Charge transfer with four strictly correlated electrons on 9 sites of a kagome lattice

A finite lattice model has four electrons, at most one per site. Along two unit vectors at 60°, the sites are A (3,0), B (4,0), C (3,1), D (1,2), E (2,2), F (3,2), G (4,2), H (1,3), J (0,4):

    A B
     C
  D E F G
   H
  J

The Coulomb pair energy 36/r is rounded to w = 36, 21, 18, 14, 12, 10, 10, 9 at squared distances r² = 1, 3, 4, 7, 9, 12, 13, 16. For 0 ≤ x ≤ 0.9 the mean occupations are ρ = A 0.3, B 0.1 + x, C 0.7, D 0.5, E 1 − x, F 0.7, G 0.2, H 0.4, J 0.1. A plan is a mixture of configurations (lists of occupied sites) with these means, and V(x) is the least mean repulsion of any plan.

The pair energies are
   B  C  D  E  F  G  H  J
A 36 36 18 21 18 14 14 10
B    36 14 18 21 18 12  9
C       21 36 36 21 18 12
D          36 18 12 36 21
E             36 18 36 18
F                36 21 14
G                   14 10
H                      36

Lower bounds. For a potential u on the sites, let c be the least of repulsion minus summed u over the 126 configurations. Averaging over a plan gives V(x) ≥ c + Σ u_i ρ_i(x), a line of slope u_B − u_E. Each u below is optimal at the stated x, and a configuration that attains c is in brackets.
1. At x = 0, u = (31, 27, 67, 31, 70, 53, 14, 30, 0) has c = 183 − 221 = −38 (ACEF) and Σuρ = 196.3 − 43x, so V ≥ 158.3 − 43x.
2. At x = 0.9, u = (28, 30, 49, 25, 43, 35, 11, 22, 0) has c = 125 − 118 = 7 (ABDF) and Σuρ = 136.7 − 13x, so V ≥ 143.7 − 13x.
3. Lines 1 and 2 cross at x ≈ 0.49, where u = (29, 30, 58, 29, 55, 43, 16, 27, 0) has c = 143 − 157 = −14 (ACFH) and Σuρ = 165.9 − 25x, so V ≥ 151.9 − 25x.
4. Lines 1 and 3 cross at x ≈ 0.36, where u = (29, 30, 68, 29, 65, 53, 16, 27, 0) has c = 143 − 177 = −34 (ACFH) and Σuρ = 189.9 − 35x, so V ≥ 155.9 − 35x.
5. Lines 2 and 3 cross at x ≈ 0.68, where u = (34, 35, 56, 27, 53, 43, 16, 25, 0) has c = 150 − 165 = −15 (ABEF) and Σuρ = 162.7 − 18x, so V ≥ 147.7 − 18x.
6. Lines 2 and 5 cross at x = 0.8, where u = (34, 36, 56, 25, 51, 43, 18, 23, 0) has c = 150 − 164 = −14 (ABEF) and Σuρ = 159.4 − 15x, so V ≥ 145.4 − 15x.
7. Lines 5 and 6 cross at x ≈ 0.77, where u = (34, 35, 56, 26, 52, 43, 17, 24, 0) has c = 150 − 164 = −14 (ABEF) and Σuρ = 161 − 17x, so V ≥ 147 − 17x.

Upper bounds. At both ends, and wherever the highest line changes, a plan attains it:
x = 0: 0.3 CDEF + 0.2 ADEF + 0.2 CEGH + 0.1 AEFH + 0.1 BCEH + 0.1 CEFJ costs 0.3·183 + 0.2·147 + 0.2·143 + 0.1·146 + 0.1·156 + 0.1·152 = 158.3.
Lines 1 and 4, x = 2.4/8 = 0.3: 0.3 ACFH + 0.3 BDEF + 0.2 CDEG + 0.1 BCEH + 0.1 CEFJ costs 0.3·143 + 0.3·143 + 0.2·144 + 0.1·156 + 0.1·152 = 145.4.
Lines 4 and 3, x = 4/10 = 0.4: 0.3 ACFH + 0.3 BDEF + 0.2 CDEG + 0.1 BCEJ + 0.1 BCFH costs 0.3·143 + 0.3·143 + 0.2·144 + 0.1·129 + 0.1·144 = 141.9.
Lines 3 and 5, x = 4.2/7 = 0.6: 0.3 ACFH + 0.2 BCDF + 0.2 BDEG + 0.1 BCEJ + 0.1 BCFH + 0.1 BDEF costs 0.3·143 + 0.2·146 + 0.2·116 + 0.1·129 + 0.1·144 + 0.1·143 = 136.9.
Lines 5 and 7, x = 0.7: 0.3 BCDF + 0.2 ACFH + 0.2 BDEG + 0.1 ABFH + 0.1 BCEJ + 0.1 BCFH costs 0.3·146 + 0.2·143 + 0.2·116 + 0.1·122 + 0.1·129 + 0.1·144 = 135.1.
Lines 7 and 6, x = 1.6/2 = 0.8: 0.4 BCDF + 0.2 ABFH + 0.1 ACGH + 0.1 BCEJ + 0.1 BCFH + 0.1 BDEG costs 0.4·146 + 0.2·122 + 0.1·117 + 0.1·129 + 0.1·144 + 0.1·116 = 133.4.
Lines 6 and 2, x = 1.7/2 = 0.85: 0.45 BCDF + 0.25 ABFH + 0.1 BCEJ + 0.1 BCGH + 0.05 ACGH + 0.05 BDEG costs 0.45·146 + 0.25·122 + 0.1·129 + 0.1·119 + 0.05·117 + 0.05·116 = 132.65.
x = 0.9: 0.4 BCDF + 0.3 ABFH + 0.1 BCDG + 0.1 BCEJ + 0.1 BCGH costs 0.4·146 + 0.3·122 + 0.1·122 + 0.1·129 + 0.1·119 = 132.
Mixing neighbouring plans attains it in between, so V is exact throughout. Its greatest sag below its end-to-end chord is 4.71, and relative to that the largest gap was 50% with 2 lines, 12% with 3 or 4, 2.1% with 5 and 1.4% with 6.

At a kink two potentials are optimal, so their difference stops a combination of counts n from fluctuating:
x | slope | in every optimal plan
0.3 | −43 → −35 | 5n(B) + 4n(G) + 3n(C) + 2n(FJ) − n(H) − 3n(E) = 4, and also n(AE) = 1
0.4 | −35 → −25 | n(CEF) = 2
0.6 | −25 → −18 | 7n(AB) + 2n(FGJ) = 9
0.7 | −18 → −17 | n(G) − n(DEH) = −1
0.8 | −17 → −15 | n(BG) − n(DEH) = 0
0.85 | −15 → −13 | 8n(DJ) + 7n(H) + 2n(AB) + n(CG) = 11
For any bias b between −35 and −25, V(x) − bx is least at x = 0.4.